An electron in a hard sphere with a magnetic field

In atomic units and without spin, H = ½(p + A)², with A = 4(−y, x, 0), in the continuum ball r < 1, with ψ = 0 at its wall. Enclose E, the lowest level with L_z = 0 and odd parity in z. Levels are counted within that sector.

Bounds are rounded outwards (lower ones and floors down, upper ones up). Gaps come from the printed numbers.

Split off U = 8(x² + y²), which is at least 0 in the ball. The rest, including 4L_z, separates, and local energies bound its first levels:
level | orbital | at least
1 | 2p | 10.09
2 | 4f | 24.41
3 | 3p | 29.83

Try f = r(1 − r)Y(1, 0), where Y(ℓ, m) are normalized spherical harmonics with Condon–Shortley signs.
  (x² + y²)Y(1, 0) = r²[(2/5)Y(1, 0) − (2√21/35)Y(3, 0)], and ⟨r²⟩ = 5/12.
With ⟨½p²⟩ = 21/2, E ≤ 10.5 + 4/3 ≤ 11.84, and the variance is 35.08. Temple's bound E ≥ ⟨H⟩ − variance/(ρ − ⟨H⟩) needs a floor ρ under level 2 but above ⟨H⟩, and 24.41 is one.

To raise it, replace U by sU, so that every level rises with s. A floor ρ for one level then stays valid at larger s. There, each negative root of (H − ρ)v = μ(H − ρ)²v in a basis gives a floor ρ + 1/μ for one of the levels below (Lehmann). With 56 polynomials, and each s chosen beforehand from their Ritz values:
s | floor used | new floors, from level 1 | seconds, given the matrices
1 | 29.83 for level 3 | 11.22, 26.22 | 0.004
With ρ = 26.22 as the floor for level 2, the single function f gives E ≥ 11.833 − 35.08/14.39 ≥ 9.3. Two orthogonal functions, each normalized, do better:
function | row of H | row of H² | coefficient
r(1 − r)Y(1, 0) | 11.833, 3.331 | 175.103, 256.471 | 5
r(1 − r)(r − 5/8)Y(1, 0) | 3.331, 33.965 | 256.471, 1701.980 | −1
That mixture has ⟨H⟩ ≈ 296.48/26 ≈ 11.403, ⟨H²⟩ ≈ 3514.845/26 ≈ 135.186 and variance 5.16, so 11.05 ≤ E ≤ 11.41.

Lehmann's lower bound is Temple's for the best mixture. Here it and Ritz's upper bound use polynomials in r, x, y and z that vanish at the wall, and Δ ≈ 15.0 is the distance to level 2.
degree | functions | Lehmann from 24.41 | Lehmann from 26.22 | Ritz | gap/Δ | seconds, given the matrices
2 | 1 | 9.0 | 9.3 | 11.9 | 0.17 | 0.004
3 | 2 | 11.02 | 11.07 | 11.35 | 0.019 | 0.004
4 | 4 | 11.185 | 11.198 | 11.245 | 0.0031 | 0.004
5 | 6 | 11.2279 | 11.2284 | 11.2298 | 9.3e-5 | 0.004
6 | 9 | 11.22881 | 11.22920 | 11.22958 | 2.5e-5 | 0.005
8 | 16 | 11.2295015 | 11.2295028 | 11.2295042 | 9.3e-8 | 0.005

The best function has ⟨x² + y²⟩ ≈ 0.134 (f has 0.167), and its largest weights are 0.9968 on Y(1, 0), 0.0031 on Y(3, 0) and 2.9e-6 on Y(5, 0) (uncertified).

Scaling the applied field:
factor | steps in s | level 2's floor before | after | lower | upper
0.1 | 0 | 24.41 | 24.41 | 10.1073 | 10.1074
0.3 | 0 | 24.41 | 24.41 | 10.2026 | 10.2027
0.7 | 0 | 24.41 | 24.41 | 10.6666 | 10.6667
1 | 1 | 24.41 | 26.22 | 11.2295 | 11.2296
1.3 | 1 | 24.41 | 27.32 | 11.9453 | 11.9454